A lower bound worked in full for CHNO₂S (SMILES S=C[N+](=O)[O-]), (4e, 4o)

The model geometry is planar Cs, with these bond lengths in Å: C–S 1.60; C–N 1.46; N–O1 1.21; N–O2 1.20; C–H 1.08. Angles: S–C–N 121°, O1–N–C 115°, O2–N–C 118°, H–C–N 113°. Dihedral: S–C–N–O1 180°. H is the Coulomb Hamiltonian of 4 electrons in the 4 natural orbitals of a ¹A′ CASSCF/cc-pVDZ solution, with 21 inner orbitals (18 a′, 3 a″) kept full.

Orbitals (Cs labels; main atomic weights):
1 (a′): σ(C–N); N 2p 41%, C 2p 31%
2 (a″): π(C–S); S 3p 52%, C 2p 46%
3 (a″): π*(C–S); C 2p 50%, S 3p 48%
4 (a′): σ*(C–N); C 2p 36%, N 2p 22%, C 2s 17%

With E_pq = Σ_σ a†_pσ a_qσ, and leaving out the constant energy of the nuclei and inner orbitals, H = Σ h_pq E_pq + ½ Σ (pq|rs)(E_pq E_rs − δ_qr E_ps). The integrals below, rounded to whole millihartrees (mEh), define this finite model, whose lower bounds say nothing about the continuum. Those not related to them by permutation symmetry are zero.
h₁₁ = −2302, h₂₂ = −1550, h₃₃ = −1368, h₄₄ = −1360, h₁₄ = 61, h₂₃ = −229
(11|11) = 748, (22|22) = 414, (33|33) = 434, (44|44) = 755, (11|22) = 339, (11|33) = 365, (11|44) = 722, (22|33) = 412, (22|44) = 365, (33|44) = 399
(12|12) = 11, (13|13) = 17, (14|14) = 190, (23|23) = 127, (24|24) = 13, (34|34) = 22
(11|14) = 55, (11|23) = 116, (12|13) = 13, (12|24) = −10, (12|34) = −14, (13|24) = −13, (13|34) = −18, (14|22) = −64, (14|23) = −38, (14|33) = −78, (14|44) = 25, (22|23) = 15, (23|33) = 32, (23|44) = 131, (24|34) = 16

Enclose its lowest singlet energy E by a trial state and a certificate short enough to check.

Energy bounds are rounded outwards (lower ones down, upper ones up), and floors on eigenvalues and the certificate's constant are rounded down. Gaps come from the printed energies.

The determinant Φ with occupations |2200⟩ has E₀ = 2h₁₁ + 2h₂₂ + (11|11) + (22|22) + 4(11|22) − 2(12|12) = −5208. These orthogonal functions have its spin:
E₃₂²Φ/2, with coupling to Φ (23|23) = 127, lies −2h₂₂ + 2h₃₃ − (22|22) + (33|33) − 4(11|22) + 4(11|33) + 2(12|12) − 2(13|13) = 476 above it
E₄₁²Φ/2, with coupling to Φ (14|14) = 190, lies −2h₁₁ + 2h₄₄ − (11|11) + (44|44) − 4(11|22) + 4(22|44) + 2(12|12) − 2(24|24) = 1991 above it
E₃₁²E₄₂²Φ/4, with coupling to Φ 0
E₃₂E₄₁Φ, with squared norm 4 and coupling to Φ −2(13|24) + 4(14|23) = −126
On Φ and these, H − E₀ has the lower triangle [0; 127, 476; 190, 0, 1991; 0, 190, 127, 2493; −126, −124, −124, −126, 6062]. The coefficients 1, −0.25, −0.09, 0.02, 0.01 give E ≤ −5208 − 54.3039/1.0714 ≤ −5258.68. Full CI, which is numerically exact, gives E ≤ −5259.916, so the correlation energy E₀ − E is 51.916 mEh.

On 4 electrons, H is a sum over pairs of K = (h + h′)/3 + v, where h and h′ act on the pair's two electrons and v is their repulsion. A singlet has on average 3 singlet and 3 triplet pairs. Each costs at least K's lowest eigenvalue for its spin (the D condition). The normalized pair 11 has 2×(−2302)/3 + 748 = −786.7, and 12 has (−2302 − 1550)/3 + 339 ± 11. Here are K's blocks, as rounded lower triangles, each with a floor on its eigenvalues that was proved by exact elimination.
Singlet 11, 14, 22, 23, 33, 44: [−786.7; 106.5, −308.7; 11.0, −14.1, −619.3; 18.4, −27.0, −86.7, −433.7; 17.0, −25.5, 127.0, −62.7, −478.0; 190.0, 64.1, 13.0, 22.6, 22.0, −151.7] ≥ −854.8
Singlet 12, 13, 24, 34: [−934.0; 52.7, −841.3; −53.7, −52.0, −592.0; −51.0, −75.7, 70.7, −488.3] ≥ −960.6
Triplet 12, 13, 24, 34: [−956.0; 26.7, −875.3; 33.7, 24.0, −618.0; 25.0, 39.7, 38.7, −532.3] ≥ −966.3
Triplet 14, 23: [−688.7; −1.0, −687.7] ≥ −689.4
So E ≥ −3×960.6 − 3×966.3 = −5780.7, a gap of 1003% of the correlation energy.

Holes give the Q condition. The full shell has the Fock elements F₁₁ = −2302 + 748 + 2×339 − 11 + 2×365 − 17 + 2×722 − 190 = 1080, F₂₂ = −1550 + 414 + 2×339 − 11 + 2×412 − 127 + 2×365 − 13 = 945, F₃₃ = −1368 + 434 + 2×365 − 17 + 2×412 − 127 + 2×399 − 22 = 1252, F₄₄ = −1360 + 755 + 2×722 − 190 + 2×365 − 13 + 2×399 − 22 = 2142, F₁₄ = −115 and F₂₃ = 283, and the energy tr(h + F) = −1161. Its 4 holes have −F for h and the same repulsion, and form 3 singlet and 3 triplet pairs.
Singlet 11, 14, 22, 23, 33, 44: [28.0; 132.0, −162.0; 11.0, −14.1, −216.0; 18.4, −27.0, −112.2, −193.3; 17.0, −25.5, 127.0, −88.2, −400.7; 190.0, 89.6, 13.0, 22.6, 22.0, −673.0] ≥ −729.4
Singlet 12, 13, 24, 34: [−325.0; 34.7, −395.3; −35.7, −52.0, −651.0; −51.0, −57.7, 52.7, −710.3] ≥ −744.7
Triplet 12, 13, 24, 34: [−347.0; 8.7, −429.3; 15.7, 24.0, −677.0; 25.0, 21.7, 20.7, −754.3] ≥ −761.3
Triplet 14, 23: [−542.0; −1.0, −447.3] ≥ −542.1
So E ≥ −1161 − 3×744.7 − 3×761.3 = −5679.0, a gap of 807%.

Subtracting squares first does better. Let γ_pq = ⟨E_pq⟩ and Γ_pq,rs = Σ_στ ⟨a†_pσ a†_qτ a_sτ a_rσ⟩ = Γ_qp,sr = Γ_rs,pq in a real state, so that ⟨H⟩ = Σ h_pq γ_pq + ½ Σ (pr|qs) Γ_pq,rs. ‖B‖² is ⟨B†B⟩ summed over any spin components, P†_pq = a†_p↑a†_q↓ + a†_q↑a†_p↓ (one term if p = q), and σ_pq = a†_p σ a_q with Pauli's matrices.
s₁ = ‖P†₂₂ − 0.32P†₂₃ + 0.24P†₃₃‖² = 1.2624 − 1.1024γ₂₂ − 0.16γ₃₃ + 0.7936γ₂₃ + 0.5Γ₂₂,₂₂ + 0.1024Γ₂₃,₂₃ + 0.1024Γ₂₃,₃₂ + 0.0288Γ₃₃,₃₃ − 0.64Γ₂₂,₂₃ + 0.24Γ₂₂,₃₃ − 0.1536Γ₂₃,₃₃
s₂ = ‖P†₁₄ + 0.57P†₁₁ + 0.04P†₄₄‖² = 2.3265 − 1.3249γ₁₁ − 1.0016γ₄₄ − 1.22γ₁₄ + 0.16245Γ₁₁,₁₁ + Γ₁₄,₁₄ + Γ₁₄,₄₁ + 0.0008Γ₄₄,₄₄ + 1.14Γ₁₁,₁₄ + 0.0228Γ₁₁,₄₄ + 0.08Γ₁₄,₄₄
s₃ = ‖P†₁₁ + 0.1P†₄₄ + 0.05P†₃₃ + 0.04P†₂₂‖² = 1.0141 − γ₁₁ − 0.0016γ₂₂ − 0.0025γ₃₃ − 0.01γ₄₄ + 0.5Γ₁₁,₁₁ + 0.0008Γ₂₂,₂₂ + 0.00125Γ₃₃,₃₃ + 0.005Γ₄₄,₄₄ + 0.04Γ₁₁,₂₂ + 0.05Γ₁₁,₃₃ + 0.1Γ₁₁,₄₄ + 0.002Γ₂₂,₃₃ + 0.004Γ₂₂,₄₄ + 0.005Γ₃₃,₄₄
s₄ = ‖P†₁₄ − 0.1P†₂₂‖² = 2.01 − γ₁₁ − 0.01γ₂₂ − γ₄₄ + Γ₁₄,₁₄ + Γ₁₄,₄₁ + 0.005Γ₂₂,₂₂ − 0.2Γ₁₄,₂₂
s₅ = ‖E₁₂ + 0.87E₁₃ − 0.23E₄₃‖² = γ₂₂ + 0.8098γ₃₃ + 1.74γ₂₃ + Γ₁₂,₂₁ + 0.7569Γ₁₃,₃₁ + 0.0529Γ₃₄,₄₃ + 1.74Γ₁₂,₃₁ − 0.46Γ₁₃,₂₄ − 0.4002Γ₁₃,₃₄
s₆ = ‖E₁₄ + 0.11E₄₁ − 0.11E₂₃ − 0.1E₃₂‖² = 0.0121γ₁₁ + 0.01γ₂₂ + 0.0121γ₃₃ + γ₄₄ + 1.0121Γ₁₄,₄₁ + 0.0221Γ₂₃,₃₂ + 0.22Γ₁₁,₄₄ − 0.2242Γ₁₂,₄₃ − 0.242Γ₁₃,₄₂ + 0.022Γ₂₂,₃₃
s₇ = ‖σ₁₄ − 0.1σ₄₁ + 0.04σ₃₂‖² = 0.03γ₁₁ + 0.0048γ₂₂ + 3γ₄₄ − 2.02Γ₁₄,₁₄ − 1.01Γ₁₄,₄₁ − 0.0032Γ₂₃,₂₃ − 0.0016Γ₂₃,₃₂ + 0.6Γ₁₁,₄₄ − 0.16Γ₁₂,₃₄ − 0.08Γ₁₂,₄₃ + 0.016Γ₁₃,₂₄ + 0.008Γ₁₃,₄₂
s₈ = ‖σ₁₄ + 0.43σ₂₂ − 0.1σ₄₁‖² = 0.03γ₁₁ + 0.5547γ₂₂ + 3γ₄₄ − 2.02Γ₁₄,₁₄ − 1.01Γ₁₄,₄₁ − 0.5547Γ₂₂,₂₂ + 0.6Γ₁₁,₄₄ − 1.548Γ₁₂,₂₄ − 0.774Γ₁₂,₄₂
s₉ = ‖E₁₃ − 0.78E₁₂ + 0.37E₄₃‖² = 0.6084γ₂₂ + 1.1369γ₃₃ − 1.56γ₂₃ + 0.6084Γ₁₂,₂₁ + Γ₁₃,₃₁ + 0.1369Γ₃₄,₄₃ − 1.56Γ₁₂,₃₁ − 0.5772Γ₁₃,₂₄ + 0.74Γ₁₃,₃₄
s₁₀ = ‖P†₂₃ + 0.81P†₁₁‖² = 2.6561 − 0.6561γ₁₁ − γ₂₂ − γ₃₃ + 0.32805Γ₁₁,₁₁ + Γ₂₃,₂₃ + Γ₂₃,₃₂ + 1.62Γ₁₁,₂₃

In ⟨H⟩ − 256.2s₁ − 188s₂ − 201s₃ − 69.4s₄ − 25s₅ − 260s₆ − 112.5s₇ − 12s₈ − 14s₉ − 8.8s₁₀, these coefficients change:
constant: −1.2624×256.2 − 2.3265×188 − 1.0141×201 − 2.01×69.4 − 2.6561×8.8 ≥ −1127.52
γ₁₁: −2302 + 1.3249×188 + 201 + 69.4 − 0.0121×260 − 0.03×112.5 − 0.03×12 + 0.6561×8.8 ≈ −1783.63
γ₂₂: −1550 + 1.1024×256.2 + 0.0016×201 + 0.01×69.4 − 25 − 0.01×260 − 0.0048×112.5 − 0.5547×12 − 0.6084×14 + 8.8 ≈ −1301.06
γ₃₃: −1368 + 0.16×256.2 + 0.0025×201 − 0.8098×25 − 0.0121×260 − 1.1369×14 + 8.8 ≈ −1357.01
γ₄₄: −1360 + 1.0016×188 + 0.01×201 + 69.4 − 260 − 3×112.5 − 3×12 ≈ −1733.79
γ₁₄: 122 + 1.22×188 = 351.36
γ₂₃: −458 − 0.7936×256.2 − 1.74×25 + 1.56×14 ≈ −682.98
Γ₁₁,₁₁: 374 − 0.16245×188 − 0.5×201 − 0.32805×8.8 ≈ 240.07
Γ₁₂,₂₁: 11 − 25 − 0.6084×14 ≈ −22.52
Γ₁₃,₃₁: 17 − 0.7569×25 − 14 ≈ −15.92
Γ₁₄,₁₄: 722 − 188 − 69.4 + 2.02×112.5 + 2.02×12 = 716.09
Γ₁₄,₄₁: 190 − 188 − 69.4 − 1.0121×260 + 1.01×112.5 + 1.01×12 ≈ −204.8
Γ₂₂,₂₂: 207 − 0.5×256.2 − 0.0008×201 − 0.005×69.4 + 0.5547×12 ≈ 85.05
Γ₂₃,₂₃: 412 − 0.1024×256.2 + 0.0032×112.5 − 8.8 ≈ 377.33
Γ₂₃,₃₂: 127 − 0.1024×256.2 − 0.0221×260 + 0.0016×112.5 − 8.8 ≈ 86.4
Γ₃₃,₃₃: 217 − 0.0288×256.2 − 0.00125×201 ≈ 209.37
Γ₃₄,₄₃: 22 − 0.0529×25 − 0.1369×14 ≈ 18.76
Γ₄₄,₄₄: 377.5 − 0.0008×188 − 0.005×201 ≈ 376.34
Γ₁₁,₁₄: 110 − 1.14×188 = −104.32
Γ₁₁,₂₂: 11 − 0.04×201 = 2.96
Γ₁₁,₂₃: 26 − 1.62×8.8 ≈ 11.74
Γ₁₁,₃₃: 17 − 0.05×201 = 6.95
Γ₁₁,₄₄: 190 − 0.0228×188 − 0.1×201 − 0.22×260 − 0.6×112.5 − 0.6×12 ≈ 33.71
Γ₁₂,₂₄: −20 + 1.548×12 ≈ −1.42
Γ₁₂,₃₁: 26 − 1.74×25 + 1.56×14 = 4.34
Γ₁₂,₃₄: −26 + 0.16×112.5 = −8
Γ₁₂,₄₂: −128 + 0.774×12 ≈ −118.71
Γ₁₂,₄₃: −76 + 0.2242×260 + 0.08×112.5 ≈ −8.71
Γ₁₃,₂₄: −28 + 0.46×25 − 0.016×112.5 + 0.5772×14 ≈ −10.22
Γ₁₃,₃₄: −36 + 0.4002×25 − 0.74×14 ≈ −36.36
Γ₁₃,₄₂: −76 + 0.242×260 − 0.008×112.5 = −13.98
Γ₁₄,₂₂: −20 + 0.2×69.4 = −6.12
Γ₁₄,₄₄: 50 − 0.08×188 = 34.96
Γ₂₂,₂₃: 30 + 0.64×256.2 ≈ 193.97
Γ₂₂,₃₃: 127 − 0.24×256.2 − 0.002×201 − 0.022×260 = 59.39
Γ₂₂,₄₄: 13 − 0.004×201 ≈ 12.2
Γ₂₃,₃₃: 64 + 0.1536×256.2 ≈ 103.35
Γ₃₃,₄₄: 22 − 0.005×201 ≈ 21
Sharing each, unrounded, among its equal moments gives new integrals, and a new K.
Singlet 11, 14, 22, 23, 33, 44: [−708.94; 9.05, −661.18; 2.96, −4.33, −697.28; 8.30, −27.00, −23.82, −422.30; 6.95, −25.46, 59.39, −87.90, −485.94; 33.71, 107.54, 12.20, 22.63, 21.00, −403.17] ≥ −713.43
Singlet 12, 13, 24, 34: [−711.75; 4.34, −697.80; −1.51, −12.10, −633.62; −8.35, −37.62, 33.17, −612.51] ≥ −713.41
Triplet 12, 13, 24, 34: [−666.71; 0.00, −665.96; 0.08, 1.88, −659.62; 0.35, 1.26, 1.17, −650.03] ≥ −666.73
Triplet 14, 23: [−251.58; −1.00, −595.10] ≥ −595.11
So E ≥ −1127.52 − 3×713.43 − 3×666.73 = −5268.00, a gap of 16%, and with the short trial state −5268.00 ≤ E ≤ −5258.68.

What each square buys, with the weights optimized afresh each time:
square | E ≥ with those up to it | E ≥ with all but it
s₁ | −5525 | −5371.8
s₂ | −5421.2 | −5388.4
s₃ | −5361.0 | −5360.3
s₄ | −5313.5 | −5286.8
s₅ | −5302.6 | −5289.0
s₆ | −5296.8 | −5296.5
s₇ | −5275.3 | −5287.5
s₈ | −5271.3 | −5272.4
s₉ | −5268.0 | −5270.4
s₁₀ | −5267.4 | −5268.0

A semidefinite program over all squares of aa, a†a† and a†a (DQG) certifies −5261.526 (a gap of 3.1%, in 0.02 s). Adding T1 and T2′, the sums of two squares of cubic operators whose three-electron terms cancel, gives −5259.925 (a gap of 0.017%, in 0.04 s).